44 particles with the image-screened repulsion 1/r − 1/√(r² + 1) in a periodic 2D cell

44 identical classical particles lie in a periodic cell of area 44, which is a 1 : 2 rectangle. They and their images interact by v(r) = 1/r − 1/√(r² + 1). Enclose e₀, the least value of the energy per particle e.

Bounds, including those on the frustration, are rounded outwards (lower ones down, upper ones up). Gaps come from the printed bounds.

The edges are 4.69, 9.381, and the wave exp(2πik·x) with indices (n₁ n₂) has k² = q/88, where q = 4n₁² + n₂². Take Ewald's split v = s + w with s = ∫ exp(−τr²) (1 − exp(−τ)) dτ/√(πτ) over τ > π, and let a hat denote the Fourier transform. Then e = b + ½ Σ s(r) + ½ Σ m ŵ(k). The first sum is over a particle's partners and images, averaged over particles, and the second over k ≠ 0, with m = |Σ exp(2πik·x)|²/1936. The constant is b = [ŵ(0) − w(0)]/2 = 1.64042. Both sums are nonnegative, so e₀ ≥ 1.6404.

A Bravais lattice fits if its reciprocal basis has integer indices with determinant ±44. The best found are:
basis | q | first three r (partners) | ½ Σ s | ½ Σ m ŵ | e, at most
(4 5) (4 −6) | 89, 100 | 1.006 (2), 1.066 (2), 1.173 (2) | 0.02102 | 0.01971 | 1.68115
(3 7) (5 −3) | 85, 109 | 0.983 (2), 1.113 (2), 1.148 (2) | 0.02171 | 0.02033 | 1.68246
(1 9) (5 1) | 85, 101 | 0.983 (2), 1.071 (2), 1.206 (2) | 0.022321 | 0.020881 | 1.68363
(4 4) (4 −7) | 80, 113 | 0.953 (2), 1.133 (2), 1.173 (2) | 0.02391 | 0.02230 | 1.68663
The best of 304 numerical descents is lower by 0.00059. A particle's nearest partners average 0.045 at 0.92, 0.18 at 0.94–0.95, 0.36 at 0.99–1.00, 4.68 at 1.02–1.12, 0.27 at 1.15–1.16 and 0.27 at 1.18–1.19, and its verified energy gives e₀ ≤ 1.68056.

Following Delsarte and Yudin, move a function g(x) = Σ g_k cos(2πk·x)/44 from the first sum to the second. Both stay nonnegative if g lies below s summed over images and g_k ≥ −ŵ(k), and the bound rises by [g₀ − g(0)]/2. Linear programs find g, and Taylor bounds on boxes prove the inequality. Gaps are relative to the 0.0401 between b and the upper bound. Unused waves have g_k = 0, so their ½ Σ m ŵ is dropped, which is listed for the best trial on the same scale. The relaxed (dual) optimum can give an unused wave an impossible m ≤ −0.002, and the first with k² < 5.5 is named.
q up to | waves | lower bound | gap | dropped | violated | seconds
29 | 46 | 1.6438 | 92% | 48% | m(2 4) = −0.83 | 0.2
53 | 88 | 1.6556 | 62% | 47% | m(3 5) = −0.59 | 0.3
97 | 146 | 1.6592 | 53% | 30% | m(1 11) = −0.11 | 0.4
197 | 306 | 1.67757 | 7.5% | under 0.1% | m(1 14) = −0.091 | 0.5
293 | 466 | 1.67799 | 6.4% | under 0.1% | m(5 14) = −0.038 | 1.9
441 | 694 | 1.67800 | 6.4% | under 0.1% | m(1 21) = −0.060 | 1.9
So 1.67800 ≤ e₀ ≤ 1.68056.

Some waves of the best certificate, with m averaged over those related by symmetry (uncertified; 0 means zero within the solvers' tolerance):
indices | number | q | k | ŵ | ŵ + g_k | m, relaxed | m, trial
(0 1) | 2 | 1 | 0.107 | 2.61 | 2.67 | 0 | 1×10⁻⁹
(0 2) | 2 | 4 | 0.213 | 1.56 | 1.61 | 0 | 4×10⁻⁸
(1 0) | 2 | 4 | 0.213 | 1.56 | 1.61 | 0 | 7×10⁻⁶
(2 5) | 4 | 41 | 0.683 | 0.110 | 0.0944 | 0 | 0.00059
(2 8) | 4 | 80 | 0.953 | 0.0160 | 0.0036 | 0 | 0.0050
(4 4) | 4 | 80 | 0.953 | 0.0160 | 0.0032 | 0 | 0.011
(0 9) | 2 | 81 | 0.959 | 0.0153 | 0.0034 | 0 | 0.0087
(1 9) | 4 | 85 | 0.983 | 0.0127 | 0.0018 | 0 | 0.0098
(3 7) | 4 | 85 | 0.983 | 0.0127 | 0.0018 | 0 | 0.0072
(4 5) | 4 | 89 | 1.006 | 0.0106 | 0.00073 | 0 | 0.015
(2 9) | 4 | 97 | 1.050 | 0.00741 | 0 | 0.24 | 0.33
(0 10) | 2 | 100 | 1.066 | 0.00648 | 0 | 0.060 | 0.0084
(3 8) | 4 | 100 | 1.066 | 0.00648 | 0 | 0.34 | 0.44
(4 6) | 4 | 100 | 1.066 | 0.00648 | 0 | 0.21 | 0.0090
(5 0) | 2 | 100 | 1.066 | 0.00648 | 3.9×10⁻⁶ | 0 | 0.0025
(5 1) | 4 | 101 | 1.071 | 0.00620 | 0 | 0.20 | 0.39
(1 10) | 4 | 104 | 1.087 | 0.00543 | 0 | 0.15 | 0.010
(5 2) | 4 | 104 | 1.087 | 0.00543 | 0 | 0.19 | 0.032
(5 3) | 4 | 109 | 1.113 | 0.00436 | 0 | 0.076 | 0.014
(4 7) | 4 | 113 | 1.133 | 0.00366 | 1.2×10⁻⁵ | 0 | 0.0025
(2 10) | 4 | 116 | 1.148 | 0.00322 | 0 | 0.087 | 0.072
Over all waves, and from unrounded values, the trial's ½ Σ (ŵ + g_k) m is 53% of the gap, with 4% from (2 5), and its pairs' s − g is the rest.

The infinite triangular crystal has e = 1.67780. This cell provably frustrates it, by between 0.00020 and 0.0028 per particle.